The transverse-field Ising model on an 8-site fragment of the honeycomb lattice, at Γ = 3

With Pauli matrices on 8 sites, H = C − Γ Σ Xᵢ and C = Σ J ZᵢZⱼ over 7 bonds:
J = 2 on 5–6
J = 1 on 1–4, 7–8
J = −1 on 2–3, 3–5, 4–6, 6–7
Bound the lowest energy E₀.

Bounds are rounded outwards (lower ones down, upper ones up), and the values g(b) are rounded down before they are summed. Errors come from the printed bounds.

C is least, −8, in 2 configurations, such as {4,6,7} down. So −8 − 8×3 = −32 ≤ E₀ ≤ −24, the energy with every X = 1. Give each site half of its bonds' energy, of size at most ½Σ|J|. Xᵢ anticommutes with that, so E₀ ≥ −3×√(3² + 0.5²) − 3×√(3² + 1²) − √(3² + 1.5²) − √(3² + 2²) ≥ −25.571.

No off-diagonal element is positive, so E₀ ≥ min Hψ/ψ over configurations, for any ψ > 0 (Barta). Take ψ = r^(C/2) with r = 0.851. If flipping site i raises C by 2bᵢ, then Hψ/ψ = Σ g(bᵢ) with g(b) = −b/2 − 3×0.851ᵇ, which is at least −3.574 at b = 4, −3.349 at 3, −3.173 at 2, −3.053 at 1, −3 at 0, −3.026 at −1, −3.143 at −2, −3.368 at −3, −3.721 at −4. The worst configuration at each value of C:
C | configurations | down spins of the worst | Hψ/ψ
−8 | 2 | {4,6,7} | g(4) + g(3) + 3g(2) + 3g(1) ≥ −25.601
−6 | 12 | {1,2,3,5} | g(4) + g(3) + 2g(2) + 2g(1) + g(0) + g(−1) ≥ −25.401
−4 | 32 | {3,4,6,7} | g(4) + 2g(2) + 3g(1) + g(−1) + g(−2) ≥ −25.248
−2 | 52 | {1,2,5} | g(4) + g(2) + 2g(1) + g(0) + 2g(−1) + g(−2) ≥ −25.048
0 | 60 | {4,7} | g(2) + 3g(1) + 2g(0) + g(−1) + g(−4) ≥ −25.079
2 | 52 | {2,3,4,7} | 3g(1) + 3g(0) + g(−3) + g(−4) ≥ −25.248
4 | 32 | {1,5,6} | 2g(1) + 2g(0) + g(−1) + g(−2) + g(−3) + g(−4) ≥ −25.364
6 | 12 | {5,6} | g(1) + g(0) + 2g(−1) + 2g(−2) + g(−3) + g(−4) ≥ −25.48
8 | 2 | {2,5,6} | 3g(−1) + 3g(−2) + g(−3) + g(−4) ≥ −25.596
So Barta's bound is E₀ ≥ −25.601.

The eigenvector certifies −24.83935 ≤ E₀ ≤ −24.83934. It has mean X ≈ 0.96, and weight ≈ 0.030 on the 2 minima of C. Optimized Barta and Rayleigh bounds, with sizes counted after symmetry, and errors from that upper end relative to the 0.83934 that it gains below −24:
  log ψ ∝ C (1 parameter): −25.597 (90%) and −24.8299 (1.1%)
  a weight per bond (5 parameters): −25.506 (79%) and −24.8301 (1.1%)
  + ZᵢZⱼ at distance 2 (10 parameters): −24.960 (14%) and −24.83897 (0.044%)
  + all ZᵢZⱼ (18 parameters): −24.874 (4.1%) and −24.83930 (<0.01%)
  + any function of each bᵢ (19 parameters): −24.856 (2.0%) and −24.83933 (<0.01%)
Minimizing ⟨H⟩ subject only to ⟨O†O⟩ ≥ 0 needs no enumeration. It gives −24.859 (2.3%; 60 moments) with O spanned by 1 and single Paulis, −24.859 (2.3%; 92 moments) with bond ZZ too and −24.83950 (0.019%; 360 moments, 0.1 s) with all bond strings.

The two simple lower bounds at other fields, each retuned:
Γ | anticommutation ≥ | r | Barta ≥ | E₀ ≤
0.25 | −8.31 | 0.443 | −8.52 | −8.15
1 | −11.64 | 0.665 | −11.82 | −10.63
10 | −80.50 | 0.9514 | −80.51 | −80.25